Exactly solvable pieces for the spin-2 Heisenberg model on a 1/6-depleted square lattice, J = (1, 1, 1, 1)

Spins 2 sit on an infinite square lattice with 1/6 of its sites removed. Its 2D cell has ten sites (A1, A2, B1, B2, C1 to C4, D1, D2), and C4(1,0) is C4 shifted by (1,0) cells. Each cell's 16 bonds form four symmetry classes:
class 1, J₁ = 1: A1–C3, A1–C4(1,0), A2–C1, A2–C2(−1,0) (making three-site paths)
class 2, J₂ = 1: B1–D1, B1–D2(1,−1), B2–D1(0,1), B2–D2 (making chains)
class 3, J₃ = 1: B1–C1, B1–C2, B2–C3, B2–C4 (making three-site paths)
class 4, J₄ = 1: A1–C1, A1–C2, A2–C3, A2–C4 (making three-site paths)
H = Σ J Sᵢ·Sⱼ counts each bond once, with ħ = 1. Bound the ground-state energy per site, e.

Decimal bounds are rounded outwards (lower ones down, upper ones up). Gaps and percentages come from the printed numbers.

Let cₖ be the mean of ⟨S·S⟩ over class k. The classes have 2/5, 2/5, 2/5 and 2/5 bonds per site, so e = (2/5)c₁ + (2/5)c₂ + (2/5)c₃ + (2/5)c₄. An operator inequality on a small piece, averaged over its symmetry copies, constrains c₁, c₂, c₃ and c₄ in any state. Minimizing e under such constraints gives a lower bound. A piece's sites are numbered as listed, and a sum of spins shares its letter with its quantum number.

Single bonds allow −6 ≤ c₁, c₂, c₃, c₄ ≤ 4, so e ≥ −48/5, with the optimum c = (−6, −6, −6, −6).

Stars.
(a) On the four-arm star {A1, C1, C2, C3, C4(1,0)}, K = S₂+S₃+S₄+S₅ and T = S₁+K give S₁·K = (1/2)T(T+1) − (1/2)K(K+1) − 3, with minimum −18 at (K, T) = (8, 6) (next −16 at (7, 5), then −14 at (6, 4)). Its bonds 1–4, 1–5 (class 1) and 1–2, 1–3 (class 4) give 2c₁ + 2c₄ ≥ −18, which the last optimum's −24 violates.
(b) The four-arm star {B1, C1, C2, D1, D2(1,−1)} has the levels of (a). Its bonds 1–4, 1–5 (class 2) and 1–2, 1–3 (class 3) give 2c₂ + 2c₃ ≥ −18, which the last optimum's −24 violates.
By (a) and (b), e = (1/5)(2c₁ + 2c₄) + (1/5)(2c₂ + 2c₃) ≥ −18/5 − 18/5 = −36/5, now at c = (−5, −5, −4, −4).

Complete multipartite pieces.
(c) On the square {A1, A2, C1, C3} (opposite corners first), K = S₁+S₂, L = S₃+S₄ and T = K+L give K·L = (1/2)T(T+1) − (1/2)L(L+1) − (1/2)K(K+1), with minimum −20 at (K, L, T) = (4, 4, 0) (next −19 at (4, 4, 1)). Its bonds 1–4, 2–3 (class 1) and 1–3, 2–4 (class 4) give 2c₁ + 2c₄ ≥ −20, which the last optimum's −18 satisfies.
They gain nothing, as c = (−5, −5, −4, −4) still satisfies both inequalities kept for these pieces. The other is 2c₃ + 2c₄ ≥ −20, from equal weights on the square {A1, B1, C1, C2} (opposite corners first).

Trial states give upper bounds.
Put C1, C2, C3, C4, D1 and D2 down and A1, A2, B1 and B2 up in every cell. Then 4 of 4, 4 of 4, 4 of 4 and 4 of 4 bonds are antiparallel, so c = (−4, −4, −4, −4) and e ≤ −32/5 = −6.4.
On each antiparallel bond, with i up and j down, now apply exp(−2iθ SˣᵢSʸⱼ), and write s = sin θ, u = cos θ. These gates commute, and a partner of spin S shortens a site's mean spin by u^(2S). Summing 2S over a site's partners gives m = 16 (A1, A2, B1, B2), 12 (C1, C2, C3, C4) and 8 (D1, D2). With g = uᵐ⁻¹, a gated bond's ⟨S·S⟩ is multiplied by gᵢgⱼ + s(gᵢ + gⱼ):
  c₁ = −4u²⁶ − 4su¹¹ − 4su¹⁵
  c₂ = −4u²² − 4su⁷ − 4su¹⁵
  c₃ = −4u²⁶ − 4su¹¹ − 4su¹⁵
  c₄ = −4u²⁶ − 4su¹¹ − 4su¹⁵
At s = 0.08, c ≈ (−4.2935, −4.3451, −4.2935, −4.2935) and e ≤ −6.8902.

Each row keeps the pieces above it, except in the last column. Gaps run from the exact fractions above to the −6.8902 of the gated state, relative to its magnitude.
pieces added | inequalities kept for these pieces (the strongest for each left side) | e ≥ | gap | e ≥ from these and single bonds
single bonds | 8 | −9.6000 | 39% | −9.6000
stars | 13 | −7.2000 | 4.5% | −7.2000
complete multipartite pieces | 2 | −7.2000 | 4.5% | −8.8000
The last column also rests on:
  for complete multipartite pieces, e = (2/5)c₂ + (2/5)c₃ + (1/5)(2c₁ + 2c₄) ≥ −12/5 − 12/5 − 4 = −44/5
Of the inequalities kept in all rows together, eleven aren't printed above, as no bound in the table needs them.

So −7.2000 ≤ e ≤ −6.8902. The gated state leaves slack 0.8260 in (a) and 0.7228 in (b). Multiplied by 1/5 and 1/5, that is 53% and 47% of the gap of 0.3098. With e ≤ −6.8902, single bonds and the lettered inequalities force c₁ ≤ −2.225; c₂ ≤ −2.225; c₃ ≤ −2.225; c₄ ≤ −2.225.

Varying J₄ alone also uses:
  2c₁ ≥ −10, from equal weights on the two-arm star {A1, C3, C4(1,0)}
  c₁ + 2c₄ ≥ −14, from equal weights on the three-arm star {A1, C1, C2, C3}
The bound is then a broken line:
J₄ | optimal c | e ≥
0 to 1 | (−5, −5, −4, −4) | −28/5 − (8/5)J₄
1 to 2 | (−4, −5, −4, −5) | −26/5 − 2J₄